Stretching zero-point energy of propionyl fluoride

Consider the 9 bonds of propionyl fluoride (SMILES CCC(=O)F), with the dihedral O–C–C–C near 130°, leaving out all other motion: 1 is C–C (1.506 Å, a = 1.86 Å⁻¹); 2 is C–C (1.533 Å, a = 1.72 Å⁻¹); 3 is C–O (1.185 Å, a = 2.26 Å⁻¹); 4 is C–F (1.358 Å, a = 2.23 Å⁻¹); 5 is C–H (1.099 Å, a = 1.93 Å⁻¹); 6 is C–H (1.105 Å, a = 1.94 Å⁻¹); 7 is C–H (1.100 Å, a = 1.93 Å⁻¹); 8 is C–H (1.100 Å, a = 1.93 Å⁻¹); 9 is C–H (1.101 Å, a = 1.93 Å⁻¹). With Δrᵢ a bond's extension and aᵢ its Morse parameter, let xᵢ = aᵢΔrᵢ ∈ ℝ, pᵢ = −i∂/∂xᵢ and yᵢ = 1 − exp(−xᵢ). Wilson's kinetic matrix and B3LYP/def2-SVP force constants, rounded and without couplings under 0.4%, give symmetric matrices g and f. In cm⁻¹, H = p·gp + y·fy, with

p·gp = 9.72p₁² + 8.31p₂² + 12.6p₃² + 11.4p₄² + 67.5(p₅² + p₇² + p₈² + p₉²) + 68.2p₆² − 3.6p₁p₂ − 7.4p₁p₃ − 4.2p₁p₄ − 3p₁p₅ − 2.9p₁p₆ − 3.5p₂p₅ − 3.2(p₂p₆ + p₂p₈ + p₇p₉ + p₈p₉) − 3.3(p₂p₇ + p₇p₈) − 3.4p₂p₉ − 7.1p₃p₄ − 3.1p₅p₆,
y·fy = 33400y₁² + 38000y₂² + 75700y₃² + 26900y₄² + 36200y₅² + 34500y₆² + 36300y₇² + 36000y₈² + 35800y₉² + 3300y₁y₂ + 6300y₁y₃ + 4900y₁y₄ + 1100y₁y₆ − 440y₁y₇ + 260y₂y₄ + 1000y₂y₅ + 1300y₂y₆ + 850y₂y₇ + 830y₂y₈ + 1200y₂y₉ + 14000y₃y₄ + 340y₄y₇ + 360y₅y₆ + 310y₇y₉ + 350y₈y₉.

Bound its lowest eigenvalue E. All claims are about this model, not about experiment.

Bounds, including any figure marked "at least", are rounded outwards (lower ones down, upper ones up); within lower bounds, ε and d·η/2 are rounded up, and the bonds' energies down. The percentages below come from the printed numbers.

Uncoupled, each bond would be a Morse oscillator with energy √(gᵢᵢfᵢᵢ) − gᵢᵢ/4, in all 567.349 + 559.866 + 973.487 + 550.919 + 1546.295 + 1516.867 + 1548.452 + 1541.971 + 1537.635 = 10342.841. Since |2gᵢⱼpᵢpⱼ| ≤ ε(gᵢᵢpᵢ² + gⱼⱼpⱼ²) for ε = |gᵢⱼ|/√(gᵢᵢgⱼⱼ), and likewise for f, paying for the cross terms leaves the shares (0.148, 0.447, 0.368, 0.503, 0.844, 0.852, 0.881, 0.883, 0.88) of the gᵢᵢ and (0.784, 0.875, 0.781, 0.751, 0.98, 0.959, 0.97, 0.983, 0.973) of the fᵢᵢ. So E ≥ 193.72 + 350.51 + 522.42 + 338.92 + 1407.4 + 1372 + 1432.16 + 1437.41 + 1423.58 = 8478.12, and with one quantum in bond 1 the next level is at least 8863.42.

Completing a square with any vector field F(x) gives p·gp ≥ div F − F·g⁻¹F. Take F = N(y − η) for a matrix N with diagonal d, so that div F = Σdᵢ(1 − yᵢ), and put η = f⁻¹d/2. What remains is a quadratic form, and

E ≥ tr N − d·η/2 whenever f − Nᵀg⁻¹N ⪰ 0.

For N = diag(283, 353.5, 694.3, 395.3, 1461, 1444.8, 1488.6, 1484, 1482.6) that matrix has the pivots 22300, 21500, 21200, 8000, 3260, 2130, 2770, 1940, 0.270, and E ≥ 9087.1 − 78.65. The choice N = √(gf) makes the matrix vanish. Its trace is half the sum of the harmonic frequencies 858.8, 1087.4, 1206.6, 1956.3, 3052.6, 3056.2, 3137.6, 3140.0, 3163.2, which before their rounding is at least 10329.36. It has d = (534.54, 551.40, 950.64, 520.80, 1562.34, 1533.02, 1564.66, 1558.20, 1553.75) and η = (0.00646, 0.00548, 0.00531, 0.00755, 0.0214, 0.0219, 0.0214, 0.0215, 0.0214), whose unrounded values give d·η/2 ≤ 91.34.

From above, take the product of exp(−bᵢ(1 − mᵢ)xᵢ + bᵢyᵢ), with b = (58.62, 67.62, 77.51, 48.58, 23.16, 22.49, 23.19, 23.09, 23.03) and means ⟨y⟩ = m = (0.00693, 0.0056, 0.00541, 0.00809, 0.0214, 0.0219, 0.0214, 0.0215, 0.0214). Its energy is 5126.76 (kinetic) + 5126.96 (variances) + 92.08 (m·fm). Ritz's method multiplies it by polynomials in y. Each distance below is to the best opposite bound, 10238.02 or 10238.49, relative to the anharmonic correction 91.34.

method | bound | distance | time
N diagonal | ≥ 9008.45 | 1350% | 50 ms
N on bonds that meet (39 entries) | ≥ 10218.4 | 22% | 100 ms
N full (81 entries) | ≥ 10238.02 | 0.51% | 80 ms
degree 0 (1 function) | ≤ 10345.8 | 118% | 70 ms
degree 2 (55 functions) | ≤ 10247.5 | 10% | 90 ms
degree 4 (715 functions) | ≤ 10239.3 | 1.4% | 200 ms
degree 6 (5005 functions) | ≤ 10238.49 | 0.51% | 700 ms

Temple's inequality cannot start, since 8863.42 is 1380 below the trial energy. So 10238.02 ≤ E ≤ 10238.49 for propionyl fluoride, and the uncoupled value is too high by at least 100.

Forcing some entries of N to zero, and maximizing its trace again, shows what the 5 kinds of pair with the largest |NᵢⱼNⱼᵢ| are worth; the loss is the fall in the lower bound. Couplings are relative to the geometric mean of the diagonal, and the correlation of the y's is the Ritz state's.

pairs | bonds | in g | in f | correlation | loss
(1,3) | C–C, C–O | −0.334 | 0.063 | −0.193 | 220
(1,4) | C–C, C–F | −0.199 | 0.082 | −0.158 | 100
(1,2) | C–C, C–C | −0.200 | 0.046 | −0.131 | 79
(3,4) | C–O, C–F | −0.296 | 0.155 | −0.221 | 120
(1,5) | C–C, C–H | −0.059 | 0 | −0.027 | 30

For other masses, recalculate the full N, and the Ritz value at degree 6 with b and m adapted to the new g. A deuteron on bond 5 makes g₅₅ = 36.37 and 9828.01 ≤ E ≤ 9828.48. A deuteron on bond 6 makes g₆₆ = 36.75 and 9835.98 ≤ E ≤ 9836.45. A deuteron on bond 7 makes g₇₇ = 36.37 and 9828.28 ≤ E ≤ 9828.74. A deuteron on bond 8 makes g₈₈ = 36.37 and 9830.04 ≤ E ≤ 9830.51. A deuteron on bond 9 makes g₉₉ = 36.37 and 9831.01 ≤ E ≤ 9831.48. These brackets do not decide which site is lowest.

Gaps and ratios use the printed bounds unless stated. Intermediate decimals and uncertified values are each rounded from full precision. The final lower bound is that of the full N, kept to eight decimals.